The best order of 6 unequal inverse-square repellers in a linear harmonic trap

6 classical particles move on the x axis: 3 of kind A (charge q = 1, trap energy 0.5x²), 1 of kind B (charge q = 2, trap energy x²), 1 of kind C (charge q = 3, trap energy 1.5x²) and 1 of kind D (charge q = 4, trap energy 2x²). A pair at distance r adds qq′/r². Find the order in the ground state, and enclose its energy E₀.

Bounds, including the cost of other orders, are rounded outwards (lower ones down, upper ones up), and the closest rival's energy down and its slack up. Percentages come from the printed bounds.

Clusters first. Write each trap energy as kx²/2. The k total 12, so Lagrange's identity bounds the trap energy below by Σ_pairs kk′r²/24, and each pair can be minimized alone.
pair | number | energy | best r | minimum
AA | 3 | (1/24)r² + 1/r² | 2.213 | 0.4082
AB | 3 | (1/12)r² + 2/r² | 2.213 | 0.8165
AC | 3 | (1/8)r² + 3/r² | 2.213 | 1.2247
AD | 3 | (1/6)r² + 4/r² | 2.213 | 1.6330
BC | 1 | (1/4)r² + 6/r² | 2.213 | 2.4495
BD | 1 | (1/3)r² + 8/r² | 2.213 | 3.2660
CD | 1 | (1/2)r² + 12/r² | 2.213 | 4.8990
So E₀ ≥ 22.86. The sum of a triple's three such pair energies has the minimum (certified as below) AAA 1.500 (×1), ABA 2.380 (×3), ACA 3.227 (×3), ADA 4.062 (×3), ACB 5.172 (×3), ADB 6.440 (×3), ADC 8.784 (×3), BDC 12.539 (×1). Each pair lies in 4 triples, and dividing the total by 4 gives E₀ ≥ 26.05. The 15 clusters of 4, divided by 6, give 29.35. The 6 clusters of 5, divided by 4, give 32.26.

In a fixed order each pair energy is convex in x′ − x, so it lies above its tangent at trial positions, a constant force 2qq′/r³. The particles then decouple. With G the net force on one from the others, minimizing kx²/2 − Gx gives E ≥ E_trial − Σ (kx − G)²/(2k) for that whole order. Take AACDBA at −3.15, −2.2, −1.05, 0.44, 1.86, 3.03. For each later particle, a row gives the distance, the pair energy and the force on that particle.
A₁ | 0.95, 1.10803, 2.333 | 2.1, 0.68027, 0.648 | 3.59, 0.31036, 0.173 | 5.01, 0.07968, 0.032 | 6.18, 0.02618, 0.008
A₂ | 1.15, 2.26843, 3.945 | 2.64, 0.57392, 0.435 | 4.06, 0.12133, 0.06 | 5.23, 0.03656, 0.014
C₃ | 1.49, 5.40516, 7.255 | 2.91, 0.70854, 0.487 | 4.08, 0.18022, 0.088
D₄ | 1.42, 3.96747, 5.588 | 2.59, 0.59629, 0.46
B₅ | 1.17, 1.46103, 2.497
particle | G | kx | slack
A₁ | −3.194 | −3.15 | 0.00097
A₂ | −2.121 | −2.2 | 0.0031
C₃ | −3.237 | −3.15 | 0.0013
D₄ | 1.815 | 1.76 | 0.00038
B₅ | 3.67 | 3.72 | 0.00063
A₆ | 3.067 | 3.03 | 0.00068
The rows' pair energies sum to 2.20452 + 3.00024 + 6.29392 + 4.56376 + 1.46103, and the trap adds 17.47225. The minimum for AACDBA is therefore in [34.9886, 34.9958].

trial for AACDBA | lower | upper | gap/E₀
equal spacing 1.2 from −3.2, matched to the equilibrium | 16 | 37 | 60%
equilibrium rounded to 0.1 | 33.7 | 35.1 | 4.0%
equilibrium rounded to 0.01 | 34.9886 | 34.9958 | 0.021%
equilibrium rounded to 0.001 | 34.995360 | 34.995381 | 6.0×10⁻⁵%
Measured from the final upper bound, the cluster bounds leave 35%, 26%, 16% and 7.8%.

The closest rival, AADCBA, taken at −3.1, −2.13, −0.87, 0.61, 1.91, 3.07, has the unbalanced forces 0.0294, −0.0444, −0.0782, 0.1175, −0.0835, 0.0492, so it can't go below its energy less its slack, 35.0792 − 0.0075 = 35.0717. Certifying all 60 orders (up to reflection) at their equilibria, in interval arithmetic, took 0.05 s. The table has the lowest 14 and the highest two.
rank | order | spacings | E, at least
1 | AACDBA | 0.96, 1.15, 1.49, 1.42, 1.18 | 34.995378
2 | AADCBA | 0.97, 1.26, 1.48, 1.30, 1.17 | 35.0788
3 | AABDCA | 0.94, 1.00, 1.35, 1.53, 1.33 | 35.249
4 | AADBCA | 0.96, 1.26, 1.33, 1.25, 1.32 | 35.462
5 | ABADCA | 1.15, 0.96, 1.13, 1.53, 1.33 | 35.554
6 | ABDACA | 1.17, 1.41, 1.13, 1.06, 1.32 | 35.602
7 | AACDAB | 0.95, 1.14, 1.49, 1.19, 1.04 | 35.612
8 | AABCDA | 0.94, 1.00, 1.23, 1.50, 1.46 | 35.658
9 | AADCAB | 0.96, 1.26, 1.48, 1.08, 1.03 | 35.743
10 | AACBDA | 0.95, 1.13, 1.22, 1.34, 1.46 | 35.770
11 | AAADCB | 0.93, 0.82, 1.16, 1.49, 1.41 | 35.770
12 | AAACDB | 0.92, 0.81, 1.05, 1.48, 1.53 | 36.00
13 | ABACDA | 1.14, 0.94, 1.03, 1.49, 1.46 | 36.01
14 | ABCADA | 1.16, 1.28, 1.02, 1.13, 1.45 | 36.03
59 | CAAABD | 1.03, 0.71, 0.69, 0.85, 1.33 | 40.46
60 | CBAAAD | 1.26, 0.85, 0.69, 0.70, 1.10 | 40.55
The first equilibrium's energy is at most 34.995379. So 34.995378 ≤ E₀ ≤ 34.995379, and the ground state is AACDBA. Any inequivalent order costs at least 0.083 more, about 0.24% of E₀.